Onsager's lower bound for the tennessine atom

The tennessine atom has 117 electrons and a fixed nucleus, with H = Σᵢ(−½∇ᵢ² − 117/rᵢ) + W (continuum, nonrelativistic, atomic units), where W sums 1/rᵢⱼ over 6786 pairs. Bound its lowest energy E by replacing W with a one-electron potential.

Bounds are rounded outwards (lower ones down, upper ones up). Gaps and percentages come from the printed numbers.

The Hartree–Fock determinant [Rn] 5f¹⁴ 6d¹⁰ 7s² 7p⁵ ²P° gives E ≤ −45400. Its repulsion, 16655, is a spherical Hartree energy of 17292 less X = 637 for exchange and self-interaction. Dropping W leaves hydrogenic shells with 2, 8, 18, 32, 50 and 7 electrons, so E ≥ −117²(2/2 + 8/8 + 18/18 + 32/32 + 50/50 + 7/72) ≥ −69776.

Smear each electron into a unit cloud ∝ exp(−|x − xᵢ|²/s²). By Newton's theorem two clouds repel by at most 1/rᵢⱼ, and the 117 clouds minus any screening charge σ have positive Coulomb energy, a square that we drop. If σ is a sum of Gaussians with charges q and radii a,

W ≥ Σᵢu(rᵢ) − D,  u(r) = Σq erf(r/√(a² + s²))/r − 1/(√(2π)s),  D = ΣΣqq′/√(π(a² + a′²)).

The electrons are now independent, so E is at least the sum of the 117 lowest levels of −½∇² − 117/r + u, less D. One Gaussian, with q = 85.2, a = 0.19 and s = 0.048, makes u = 85.2 erf(r/√0.038404)/r − 1/(0.048√(2π)) and D = 85.2²/(0.19√(2π)) ≤ 15241.78. Sturm counts bound the levels from below, per electron: 1s² −6363.18, 2s² −1241.53, 2p⁶ −1237.98, 3s² −336.18, 3p⁶ −329.47, 3d¹⁰ −315.37, 4s² −100.51, 4p⁶ −93.99, 4d¹⁰ −79.89, 4f¹⁴ −55.26, 5s² −51.31, 5p⁶ −48.56, 5d¹⁰ −43.11, 5f¹⁴ −35.31, 6s² −33.85, 6p⁶ −32.50, 6d¹⁰ −29.87, 5g⁷ −28.66, so E ≥ −32859.12 − 15241.78 ≥ −48101.

Mean radii run from 0.013 to 3.0, so let each electron take, at each r, the allowed s that makes u largest. Each row refits the parameters (the first four rows start from the later ones), and its gap is measured from −45400.

Gaussians in σ | total charge | allowed widths | E ≥ | gap | gap/X | seconds
1 | 85.2 | 0.048 | −48101 | 2701 | 4.24 | 1
6 | 115.33 | 0.038 | −46890 | 1490 | 2.34 | 1
6 | 115.54 | 0.022, 0.084 | −46330 | 930 | 1.46 | 2
6 | 115.5 | 0.017, 0.045, 0.15 | −46174 | 774 | 1.22 | 2
1 | 83.9 | all | −47628 | 2228 | 3.50 | 0.8
2 | 104.2 | all | −46275 | 875 | 1.37 | 1
3 | 110.6 | all | −46066 | 666 | 1.05 | 2
4 | 113.6 | all | −46035 | 635 | 0.997 | 3
5 | 116.2 | all | −46024 | 624 | 0.980 | 4
6 | 116.3 | all | −46023 | 623 | 0.978 | 5

Of the first row's gap, more Gaussians alone remove 45%, free widths alone 18%, and both 77%.

With the single width 0.038, (q, a) = (0.73, 0.033), (4, 0.046), (12.5, 0.072), (34.4, 0.17), (42.3, 0.48), (21.4, 1.4) gives D ≤ 16425.57 and, per electron, the lower bounds 1s² −6254.91, 2s² −1167.31, 2p⁶ −1154.60, 3s² −321.79, 3p⁶ −310.01, 3d¹⁰ −283.42, 4s² −99.28, 4p⁶ −92.65, 4d¹⁰ −78.71, 4f¹⁴ −57.39, 5s² −32.98, 5p⁶ −29.91, 5d¹⁰ −23.90, 5f¹⁴ −15.79, 6s² −14.70, 6p⁶ −13.60, 6d¹⁰ −11.71, 7s² −10.96, 7p⁵ −10.79, so E ≥ −30464.35 − 16425.57 ≥ −46890.

The last row's (q, a) = (1.5, 0.012), (4.9, 0.031), (13.5, 0.076), (33.3, 0.18), (42.1, 0.49), (21, 1.4) gives D ≤ 17250.65 (the unrounded sum of self-energies near 74.8, 309, 957, 2458, 1443, 126 and cross terms near 249, 297, 312, 145, 25.4, 909, 1008, 474, 82.9, 2596, 1293, 228, 3030, 559, 673). At a few radii, with one term for each Gaussian and the smeared electron's self-energy last, adding the terms as rounded:

r | best s | u(r) | screened charge 117 − ru
0.01 | 0.0093 | 97 + 166 + 198 + 208 + 97 + 17 − 43 = 740 | 109.6
0.03 | 0.015 | 49 + 128 + 187 + 206 + 97 + 17 − 27 = 657 | 97.3
0.1 | 0.032 | 15.0 + 48.9 + 123.3 + 186.7 + 95.4 + 16.9 − 12.5 = 473.7 | 69.6
0.3 | 0.080 | 5.0 + 16.3 + 45.0 + 107.5 + 85.2 + 16.6 − 5.0 = 270.6 | 35.8
1 | 0.29 | 1.50 + 4.90 + 13.50 + 33.30 + 41.55 + 14.23 − 1.38 = 107.60 | 9.4
3 | 1.1 | 0.50 + 1.63 + 4.50 + 11.10 + 14.03 + 6.88 − 0.36 = 38.28 | 2.2

Its lowest levels, beside those of the bare nucleus:

subshell | electrons | −117²/2n² | level ≥ | running sum
1s | 2 | −6845 | −6117.93 | −12235.86
2s | 2 | −1711 | −1121.62 | −14479.10
2p | 6 | −1711 | −1095.64 | −21052.94
3s | 2 | −761 | −309.86 | −21672.66
3p | 6 | −761 | −296.04 | −23448.90
3d | 10 | −761 | −269.64 | −26145.30
4s | 2 | −428 | −91.48 | −26328.26
4p | 6 | −428 | −84.46 | −26835.02
4d | 10 | −428 | −71.06 | −27545.62
4f | 14 | −428 | −52.04 | −28274.18
5s | 2 | −274 | −24.60 | −28323.38
5p | 6 | −274 | −21.40 | −28451.78
5d | 10 | −274 | −15.46 | −28606.38
5f | 14 | −274 | −7.62 | −28713.06
6s | 2 | −190 | −5.21 | −28723.48
6p | 6 | −190 | −4.02 | −28747.60
6d | 10 | −190 | −2.00 | −28767.60
7s | 2 | −140 | −0.78 | −28769.16
7p | 5 | −140 | −0.50 | −28771.66

So E ≥ −28771.66 − 17250.65 ≥ −46023, and the gap of 623 is 1.4% of the upper bound's size and 3.7% of the repulsion. Deleting each Gaussian in turn, without refitting, costs 75, 443, 1707, 4502, 2376 and 173.

Evaluating each step in the determinant splits the gap (uncertified):

source | first row | last row
smearing | 948 | 269
square: clouds about their spherical mean | 582 | 347
square: that mean minus σ | 961 | 3
the rest: orbital relaxation, mesh and rounding | 210 | 4

The hole energy, u minus the potential of σ, stands in for exchange. Per electron:

orbital | ⟨r⟩ | s there | exchange | hole energy | ratio
1s | 0.013 | 0.010 | −41.5 | −63.4 | 1.5
2s | 0.054 | 0.022 | −17.7 | −30.6 | 1.7
2p | 0.045 | 0.019 | −17.7 | −34.0 | 1.9
3s | 0.13 | 0.039 | −9.50 | −17.1 | 1.8
3p | 0.12 | 0.037 | −9.38 | −18.0 | 1.9
3d | 0.11 | 0.035 | −9.28 | −19.1 | 2.1
4s | 0.27 | 0.072 | −5.26 | −9.66 | 1.8
4p | 0.26 | 0.070 | −5.11 | −9.89 | 1.9
4d | 0.26 | 0.070 | −4.87 | −10.1 | 2.1
4f | 0.23 | 0.062 | −4.53 | −10.3 | 2.3
5s | 0.52 | 0.14 | −2.87 | −5.26 | 1.8
5p | 0.53 | 0.14 | −2.71 | −5.22 | 1.9
5d | 0.55 | 0.15 | −2.41 | −5.01 | 2.1
5f | 0.60 | 0.16 | −1.88 | −4.53 | 2.4
6s | 1.0 | 0.29 | −1.22 | −2.42 | 2.0
6p | 1.1 | 0.32 | −1.08 | −2.25 | 2.1
6d | 1.3 | 0.40 | −0.790 | −1.87 | 2.4
7s | 2.5 | 0.86 | −0.351 | −0.821 | 2.3
7p | 3.0 | 1.1 | −0.268 | −0.667 | 2.5

Summed over the determinant's electrons, hole energies overshoot exchange by 44, 124, 165, 171, 83, 20 and 2.9 in shells n = 1, 2, 3, 4, 5, 6 and 7. The Thomas–Fermi energy −0.768745 × 117^(7/3) = −51469 is provably too low, and with Scott's term 117²/2 it becomes −44625, which is provably too high. The gap is 1770 times the 7p orbital's binding energy, 0.352, far too coarse for ionization energies.